Conditions for an energy difference from 2-RDM bounds: 12 electrons in 8 orbitals of dinitrogen tetroxide with its N4–O6 bond stretched to 1.55 Å

Dinitrogen tetroxide (N₂O₄, SMILES O=[N+]([O-])[N+](=O)[O-], with its heavy atoms numbered from the left), with its N4–O6 bond stretched from 1.18 to 1.55 Å. It lies in the xy plane. Bond lengths in Å: N4–O5 1.18. We keep 12 electrons in 8 localized RHF/6-31G orbitals, and freeze the other 34. Filled in the mean field: 1 = s(O6), 2 = σ(N4–O6), 3 = πz(N4–O5), 4 = p(O1), 5 = p(O6), 6 = pz(O6). Empty: 7 = πz*(N4–O5), 8 = σ*(N4–O6).

H = Σ h_pq E_pq + ½ Σ (pq|rs)(E_pq E_rs − δ_qr E_ps), where E_pq = a_p†a_q + b_p†b_q, and a and b annihilate up and down electrons. Our bounds are for this finite model, defined by these rounded integrals, with h_pq = h_qp, (pq|rs) = (qp|rs) = (rs|pq) and all others zero. Repulsion integrals under 10 were replaced by their mean field. All energies are in millihartree.
h11 = −6354, h22 = −5701, h33 = −4034, h44 = −3465, h55 = −5715, h66 = −5609, h77 = −4121, h88 = −5606, h12 = −280, h14 = −29, h15 = 42, h18 = 270, h24 = −118, h25 = 6, h28 = 337, h36 = −117, h37 = −617, h45 = 6, h48 = 151, h67 = 435
(11|11) = 809, (11|22) = 435, (11|33) = 240, (11|44) = 199, (11|55) = 749, (11|66) = 721, (11|77) = 304, (11|88) = 692, (22|22) = 741, (22|33) = 440, (22|44) = 244, (22|55) = 438, (22|66) = 441, (22|77) = 518, (22|88) = 563, (33|33) = 581, (33|44) = 192, (33|55) = 249, (33|66) = 265, (33|77) = 562, (33|88) = 320, (44|44) = 736, (44|55) = 209, (44|66) = 200, (44|77) = 206, (44|88) = 214, (55|55) = 760, (55|66) = 662, (55|77) = 307, (55|88) = 649, (66|66) = 708, (66|77) = 327, (66|88) = 631, (77|77) = 583, (77|88) = 390, (88|88) = 715
(12|12) = 24, (15|15) = 149, (16|16) = 141, (17|17) = 14, (18|18) = 118, (23|23) = 37, (25|25) = 13, (26|26) = 17, (27|27) = 58, (28|28) = 128, (36|36) = 12, (37|37) = 188, (56|56) = 35, (58|58) = 33, (67|67) = 57, (68|68) = 31, (78|78) = 17
(11|18) = 25, (11|24) = 17, (11|28) = −137, (11|37) = 54, (11|48) = −29, (11|67) = −135, (22|12) = 18, (22|18) = −82, (22|28) = 121, (22|36) = 43, (22|37) = 159, (22|48) = −10, (22|67) = 21, (33|18) = −37, (33|28) = 86, (33|36) = −10, (33|37) = −46, (33|67) = 78, (44|15) = −21, (44|18) = −13, (44|24) = −14, (44|28) = 10, (44|37) = 33, (44|48) = 26, (55|12) = 19, (55|18) = −17, (55|24) = 16, (55|28) = −116, (55|37) = 54, (55|48) = −26, (55|67) = −114, (66|12) = 18, (66|18) = −19, (66|24) = 15, (66|28) = −104, (66|37) = 54, (66|48) = −24, (66|67) = −122, (77|18) = −43, (77|28) = 96, (77|37) = 17, (77|67) = 65, (88|12) = 21, (88|18) = −43, (88|24) = 15, (88|28) = −68, (88|36) = 17, (88|37) = 88, (88|48) = −25, (88|67) = −81
(12|18) = −48, (12|28) = −12, (15|25) = 15, (15|58) = −16, (16|17) = −43, (16|26) = 16, (16|68) = −15, (18|28) = −12, (18|37) = −16, (18|67) = −10, (23|26) = 18, (23|27) = 45, (23|38) = 15, (23|78) = 21, (25|58) = −16, (26|27) = 20, (26|68) = −14, (26|78) = 14, (27|38) = 18, (27|78) = 25, (28|36) = 15, (28|37) = 47, (28|48) = 10, (28|67) = 61, (36|37) = 46, (37|67) = −10, (38|78) = 10, (56|57) = −10

Let Δ be the energy of the lowest doublet with 11 electrons less that of the lowest singlet with 12, which is an ionization energy within these orbitals. The difference of two lower bounds only estimates Δ. A rigorous window takes each lower bound against the other state's upper bound, so its width is the sum of the two gaps. Which conditions narrow it? The variational 2-RDM (two-electron reduced density matrix) lower bound, or bootstrap, is a semidefinite program. Its unknowns are the one- and two-body moments (expectation values), and it minimizes ⟨H⟩ under conditions that the true state meets. The moments that it finds, the minimizer, need not be those of any state. They can be taken real, and averaged over spin rotations and the changes of orbitals' signs that leave H unchanged. For an open shell, averaging over rotations makes the program smaller but the bound weaker. We start with the sum rules ⟨N⟩ = 12, ⟨E_pq N⟩ = 12⟨E_pq⟩ and ⟨S²⟩ = 0 for the singlet, or ⟨N⟩ = 11, ⟨E_pq N⟩ = 11⟨E_pq⟩ and ⟨S²⟩ = ¾ for the doublet, and with ⟨O†O⟩ ≥ 0 for every O that removes two electrons (the P condition), adds two (Q) or moves one (G). At each step we try further conditions, going on to larger ones, up to a limit, if none gains much. We shortlist them by their results, and from that list keep for both states the cheapest that narrows the window at least two thirds as much as the best. Where a cost differs between the states we give the larger.

For orbital 1, say, n1 = E11, m1 = 2 − n1, q1 = n1 − 1, S1 is its spin, and z1, s1 and d1 project on zero, single and double occupation. Numbers are computed in floating point unless they are called proved. Proved bounds are rounded outwards. Unproved energies and gains can be off by 1 in their last digit, as we round them so that they add up. Working uses the printed numbers, an expectation value given without working uses the unrounded moments, and a 0 may be a small number rounded.

The upper bounds come from trial states. Their main configurations are given as the number of electrons in each orbital, with their weights rounded down.
With 12 electrons, the lowest singlet eigenvector is at −35632.527, with 22222200 88.5%, 22022220 4.2%, 21222111 2.0%, 22222110 1.4%, 22122120 0.78%, 22222020 0.52%.
With 11 electrons, the lowest doublet eigenvector is at −35167.379, with 22222100 80.2%, 22022120 4.7%, 22122200 4.1%, 21222101 2.8%, 22122110 2.1%, 22222010 1.7%.
They put Δ at 465.148.

Step 1. P, Q and G leave gaps of 8.034 and 18.376. So the difference of the two lower bounds has an error of −10.342, and the window on Δ has width 26.410.

We look at the singlet. We show a few of the moments, rounded, in units of 10⁻⁴. We mostly pick ones that differ a lot from the trial state's, or that a test below depends on.
moment | meaning | trial state | minimizer
m6 | holes in pz(O6) | 619 | 841
z6 | pz(O6) empty | 77 | 117
m6n8 | holes in pz(O6) times electrons in σ*(N4–O6) | 325 | 655
n7n8 | electrons in πz*(N4–O5) times electrons in σ*(N4–O6) | 351 | 831
S6·S7 | spin correlation of pz(O6) and πz*(N4–O5) | −271 | −413
E76 | an electron from pz(O6) to πz*(N4–O5) | 1575 | 1570
E82² | a pair from σ(N4–O6) to σ*(N4–O6) | −1277 | −1582
Against the trial state, the minimizer changes the terms of H that move no electrons by +11.31. Among the others, it saves most on moving an electron from pz(O6) to πz*(N4–O5) (−5.65), then a pair from σ(N4–O6) to σ*(N4–O6) (−3.90), then two electrons from σ(N4–O6) and πz(N4–O5) to πz*(N4–O5) and σ*(N4–O6) (−3.10).
With K = n7 + n8 electrons excited, ⟨K(K − 1)⟩/⟨K⟩ would be 1 for double excitations alone. It is 0.99 in the trial state and 1.28 in the minimizer, whose excitations come in larger bunches.

To find the numbered tests, we scan thousands of simple inequalities at the minimizer, and pick a few that it breaks, favouring short ones with a large estimated gain.

(1) An odd number of electrons in πz(N4–O5) and πz*(N4–O5) leaves a net spin. With Y = m3 − n7 + 1 and T = S3 + 2 S6 + S7, Y + 2Tz is odd, so its square is at least 1, and averaging over rotations gives 3Y² + 4T² ≥ 3.
⟨Y²⟩ = ⟨1 + 3 m3 − n7 + 2 z3 + 2 d7 − 2 m3n7⟩ = 10000 + 3(1079) − 1853 + 2(455) + 2(616) − 2(2132) = 9262
⟨T²⟩ = ⟨¾ s3 + 3 s6 + ¾ s7 + 4 S3·S6 + 2 S3·S7 + 4 S6·S7⟩ = ¾(170) + 3(608) + ¾(621) + 4(−74) + 2(−18) + 4(−413) ≈ 433
⟨3Y² + 4T² − 3⟩ = 3(9262) + 4(433) − 30000 = −482, which is impossible. The trial state gives 147. Mixing in 482/629 ≈ 77% of the trial state would repair it, so alone it can close at most that much of the gap.

We look at the doublet. The unit is now 10⁻³.
moment | meaning | trial state | minimizer
m5 | holes in p(O6) | 2 | 147
q6 | excess electrons in pz(O6) | 31 | 195
m3n7 | holes in πz(N4–O5) times electrons in πz*(N4–O5) | 249 | 276
m3q6 | holes in πz(N4–O5) times excess electrons in pz(O6) | 57 | 102
E82E76 | electrons from σ(N4–O6) to σ*(N4–O6) and from pz(O6) to πz*(N4–O5) | −51 | −159
Against the trial state, the minimizer changes the terms of H that move no electrons by +16.11. Among the others, it saves most on moving two electrons from σ(N4–O6) and pz(O6) to πz*(N4–O5) and σ*(N4–O6) (−13.08), then a pair from σ(N4–O6) to πz*(N4–O5) (−4.85), then a pair from σ(N4–O6) to σ*(N4–O6) (−4.29).

(2) An odd number of electrons in πz(N4–O5), pz(O6) and πz*(N4–O5) leaves a net spin. With Y = m3 − q6 − n7 and T = S3 + S6 + S7, Y + 2Tz is odd, so 3Y² + 4T² ≥ 3.
⟨Y²⟩ = ⟨1 + m3 + n7 + 2 z3 − s6 + 2 d7 − 2 m3q6 − 2 m3n7 + 2 q6n7⟩ = 1000 + 213 + 161 + 2(65) − 772 + 2(65) − 2(102) − 2(276) + 2(1) = 108
⟨T²⟩ = ⟨¾ s3 + ¾ s6 + ¾ s7 + 2 S3·S6 + 2 S3·S7 + 2 S6·S7⟩ = ¾(83) + ¾(772) + ¾(32) + 2(11) + 2(−14) + 2(−18) ≈ 623
⟨3Y² + 4T² − 3⟩ = 3(108) + 4(623) − 3000 = −184, which is impossible. The trial state gives 42. So alone it can close at most 184/226 ≈ 81% of the gap.

(3) X = q6 + n7 − m3, the electrons in πz(N4–O5), pz(O6) and πz*(N4–O5) less 3, takes integer values, so X² ≥ X.
⟨X⟩ = ⟨q6 + n7 − m3⟩ = 195 + 161 − 213 = 143
⟨X²⟩ = ⟨1 + m3 + n7 + 2 z3 − s6 + 2 d7 − 2 m3q6 − 2 m3n7 + 2 q6n7⟩ = 1000 + 213 + 161 + 2(65) − 772 + 2(65) − 2(102) − 2(276) + 2(1) = 108
⟨½X(X − 1)⟩ = ½(108) − ½(143) = −17.5, which is impossible. The trial state gives 0.9.

Erdahl's T1 condition is ⟨O†O + OO†⟩ ≥ 0 for any sum O of products of three annihilators. The three-body terms cancel. T2 is like T1, but for products of a creator followed by two annihilators. Braces limit O to some orbitals. Three sets in braces give the orbitals for each of O's three factors. Doublet or quartet limits O to that spin. We can ask that a few orbitals have a positive reduced density matrix, with only the electron numbers and spins that the other orbitals can complete. Its higher moments are new unknowns, shared with any other condition on those orbitals.
A condition's cost is its number of Lagrange multipliers: one for an equation or inequality, and r(r + 1)/2 for each spin block with r rows, which makes 6304 for P, Q and G. Its gain is the rise in the bound when we add it and solve again.
To search for good orbitals for a type of condition, we estimate the gains of many choices for one state, solve with up to three of the most promising, and list the best for that state. Other candidates may just take the orbitals of a numbered test. In all we solve with 13 conditions, and list 8.
condition | cost | singlet's gain | doublet's gain | error | width
(1) alone | 1 | 0.126 | 0.000 | −10.468 | 26.284
(2) alone | 1 | 0.000 | 0.225 | −10.117 | 26.185
T2 on {6,7} | 39 | 0.000 | 0.074 | −10.268 | 26.336
quartet T2 on {3,6,7} | 45 | 0.546 | 1.135 | −9.753 | 24.729
density matrix of {3,6,7} | 104 | 1.048 | 2.191 | −9.199 | 23.171
T1 on {2,3,6,7} | 220 | 1.512 | 2.797 | −9.057 | 22.101
T2 on {2,3,6,8}†{2}{2,7,8} | 246 | 0.341 | 0.759 | −9.924 | 25.310
quartet T2 on {2,3,6,7} | 300 | 1.411 | 1.564 | −10.189 | 23.435
We keep the density matrix of {3,6,7}, and the gaps become 6.986 and 16.185.

Step 2. The doublet has the larger gap.
moment | meaning | trial state | minimizer
m5 | holes in p(O6) | 2 | 113
q6 | excess electrons in pz(O6) | 31 | 149
m2m5 | holes in σ(N4–O6) times holes in p(O6) | 0 | 38
m2n8 | holes in σ(N4–O6) times electrons in σ*(N4–O6) | 77 | 117
E82E76 | electrons from σ(N4–O6) to σ*(N4–O6) and from pz(O6) to πz*(N4–O5) | −51 | −127

The negative eigenvalues of the whole T1 matrix, over spin orbitals, add up to −225 in those units, with most weight on products of the orbitals 237 (17%), 278 (13%), 288 (8%) and 258 (5%). Those of T2 add up to −1333, led by 8†37 (5%), 3†28 (4%), 8†28 (4%) and 2†28 (3%).

(4) This tests the amplitude for moving a pair from p(O6) to σ*(N4–O6) with the T2 operators u = E58a2, v = E52a8 and w = E85a2, writing (u,v) for ⟨u†v + vu†⟩.
(u,u) = ⟨m2 − ½ m2m5 − ½ m2n8 + ½ m5n8 − 2 S5·S8⟩ = 78 − ½(38) − ½(117) + ½(51) − 2(8) = 10
(v,v) = ⟨m2 − ½ m2m5 − ½ m2n8 + ½ m5n8 − 2 S2·S5⟩ = 78 − ½(38) − ½(117) + ½(51) − 2(6) = 14
(w,w) = ⟨2 − m2 − m5 − n8 + ½ m2m5 + ½ m2n8 + ½ m5n8 − 2 S5·S8⟩ = 2000 − 78 − 113 − 98 + ½(38) + ½(117) + ½(51) − 2(8) = 1798
(u,v) = ⟨−½ m2 + ¼ m2m5 + ¼ m2n8 − ¼ m5n8 + S2·S5 − S2·S8 + S5·S8⟩ = −½(78) + ¼(38) + ¼(117) − ¼(51) + 6 − (−29) + 8 = 30
(u,w) = ⟨E85²⟩ = −130
(v,w) = ⟨−½ E85²⟩ = −½(−130) = 65
For O = 9u − 7v + w, (O,O) = 81(10) + 49(14) + 1798 − 126(30) + 18(−130) − 14(65) = −3736, which is impossible. The trial state gives 1628.

We solve with 14 conditions, and list 9.
condition | cost | singlet's gain | doublet's gain | error | width
density matrix of {2,5,8} | 104 | 0.051 | 0.506 | −8.744 | 22.614
T1 on {2,3,6,7} | 220 | 0.581 | 1.295 | −8.485 | 21.295
quartet T2 on {2,3,7,8} | 300 | 0.948 | 0.903 | −9.244 | 21.320
density matrices of {2,5,8}, {2,6,8} and {2,7,8} | 312 | 1.497 | 3.014 | −7.682 | 18.660
T2 on {2,5,8} | 423 | 0.045 | 0.451 | −8.793 | 22.675
T1 on {2,3,7}{2,3,6,7}{3,6,7,8} | 685 | 1.697 | 2.904 | −7.992 | 18.570
T1 on {2,3,6,7,8} | 875 | 1.770 | 3.087 | −7.882 | 18.314
quartet T2 on {2,3,6,7,8} | 1275 | 3.437 | 3.238 | −9.398 | 16.496
density matrices of {2,3,6,8} and {3,6,7,8} | 1694 | 3.689 | 5.648 | −7.240 | 13.834
We keep quartet T2 on {2,3,6,7,8}, and the gaps become 3.549 and 12.947.

Step 3. The doublet has the larger gap.
moment | meaning | trial state | minimizer
m5 | holes in p(O6) | 2 | 100
q6 | excess electrons in pz(O6) | 31 | 136
m5q6 | holes in p(O6) times excess electrons in pz(O6) | 0 | 98
S6·S8 | spin correlation of pz(O6) and σ*(N4–O6) | 6 | 14
E82E76 | electrons from σ(N4–O6) to σ*(N4–O6) and from pz(O6) to πz*(N4–O5) | −51 | −111

(5) An odd number of electrons in πz(N4–O5), p(O6), pz(O6) and πz*(N4–O5) leaves a net spin. With Y = m3 + m5 − q6 − n7 and T = S3 + S5 + S6 + S7, Y + 2Tz is odd, so 3Y² + 4T² ≥ 3.
⟨Y²⟩ = ⟨1 + m3 + m5 + n7 + 2 z3 + 2 z5 − s6 + 2 d7 + 2 m3m5 − 2 m3q6 − 2 m3n7 − 2 m5q6 − 2 m5n7 + 2 q6n7⟩ = 1000 + 208 + 100 + 168 + 2(59) + 2(6) − 836 + 2(55) + 2(18) − 2(76) − 2(263) − 2(98) − 2(22) + 2(3) = 4
⟨T²⟩ = ⟨¾ s3 + ¾ s5 + ¾ s6 + ¾ s7 + 2 S3·S5 + 2 S3·S6 + 2 S3·S7 + 2 S5·S6 + 2 S5·S7 + 2 S6·S7⟩ = ¾(90) + ¾(89) + ¾(836) + ¾(58) + 2(−9) + 2(5) + 2(−14) + 2(−1) + 2(−9) + 2(−17) ≈ 715
⟨3Y² + 4T² − 3⟩ = 3(4) + 4(715) − 3000 = −128, which is impossible. The trial state gives 55. So alone it can close at most 128/183 ≈ 70% of the gap.

(6) This tests the spins and occupations of σ(N4–O6), pz(O6) and σ*(N4–O6) with the T2 operators u = E68a2, v = E62a8 and w = E64a2.
(u,u) = ⟨½ m2 + ½ n8 + ½ m2q6 − ½ m2n8 − ½ q6n8 − 2 S6·S8⟩ = −5, which is already impossible
(v,v) = ⟨½ m2 + ½ n8 + ½ m2q6 − ½ m2n8 − ½ q6n8 − 2 S2·S6⟩ = 41
(w,w) = ⟨1 − ½ m2 − ½ m4 − q6 + ½ m2m4 + ½ m2q6 + ½ m4q6 − 2 S4·S6⟩ = 831
(u,v) = ⟨−¼ m2 − ¼ n8 − ¼ m2q6 + ¼ m2n8 + ¼ q6n8 + S2·S6 − S2·S8 + S6·S8⟩ = 20
(u,w) = ⟨E84 − ½ E84m2 + E64E86⟩ = −55
(v,w) = ⟨−½ E84 + ½ E82E24 − ½ E64E86⟩ = 26
For O = 15u − 4v + w, (O,O) = 225(−5) + 16(41) + 831 − 120(20) + 30(−55) − 8(26) = −3896, which is impossible. The trial state gives 2885.

T2′ extends T2 by letting each of its two squares add its own single annihilators, on any of the same orbitals, to O.
We solve with 23 conditions, and list 10. From a long list like this one we also drop some at random, but never the best of all for that state.
condition | cost | singlet's gain | doublet's gain | error | width
(5) alone | 1 | 0.000 | 0.152 | −9.246 | 16.344
(6) with any coefficients | 6 | 0.000 | 0.279 | −9.119 | 16.217
T2 on {6}†{2}{4,8} | 13 | 0.000 | 0.284 | −9.114 | 16.212
T2 on {3,5,6,7}†{2}{1,2,4,8} | 484 | 0.000 | 0.585 | −8.813 | 15.911
density matrix of {3,5,6,7} | 847 | 0.084 | 0.451 | −9.031 | 15.961
T1 on {3,7,8}{2,3,6,8}{1,2,6,7,8} | 1901 | 0.381 | 1.309 | −8.470 | 14.806
T2′ on {2,3,6,7,8}†{2,8}{2,3,6,7,8} | 4725 | 0.291 | 3.424 | −6.265 | 12.781
T1 on {1,2,3,5,6,7,8} | 6958 | 0.593 | 2.422 | −7.569 | 13.481
T2′ on {2,3,6,7,8} | 10455 | 1.263 | 5.789 | −4.872 | 9.444
T2 on {1,2,3,6,7,8}†{2,3,6,8}{2,3,7,8} | 11421 | 0.537 | 3.410 | −6.525 | 12.549
We keep T2′ on {2,3,6,7,8}, and the gaps become 2.286 and 7.158.

In one more step we find no promising test that differs much from the earlier ones. We solve with 6 conditions, but the one that we would keep narrows the window by only 14%. We stop without it.

For comparison, P, Q and G would leave 4.387 and 11.055 with all of T1 at a cost of 15792, or 0.333 and 1.150 with all of T2′ at a cost of 164856.

For the member of the multiplet with Sz = S, which S₊ annihilates, instead of the average over rotations, P, Q and G alone would cost 18200 and leave an energy gap of 11.202 for the doublet.

For the conditions that we kept, the Lagrange multipliers write H as a constant plus terms with nonnegative expectation values (a sum-of-squares certificate, too long to print). Rounding them and the trial states, checking in exact arithmetic and rounding the result outwards proves −35634.813 ≤ E(singlet) ≤ −35632.527 and −35174.538 ≤ E(doublet) ≤ −35167.379.
So 457.989 ≤ Δ ≤ 467.434.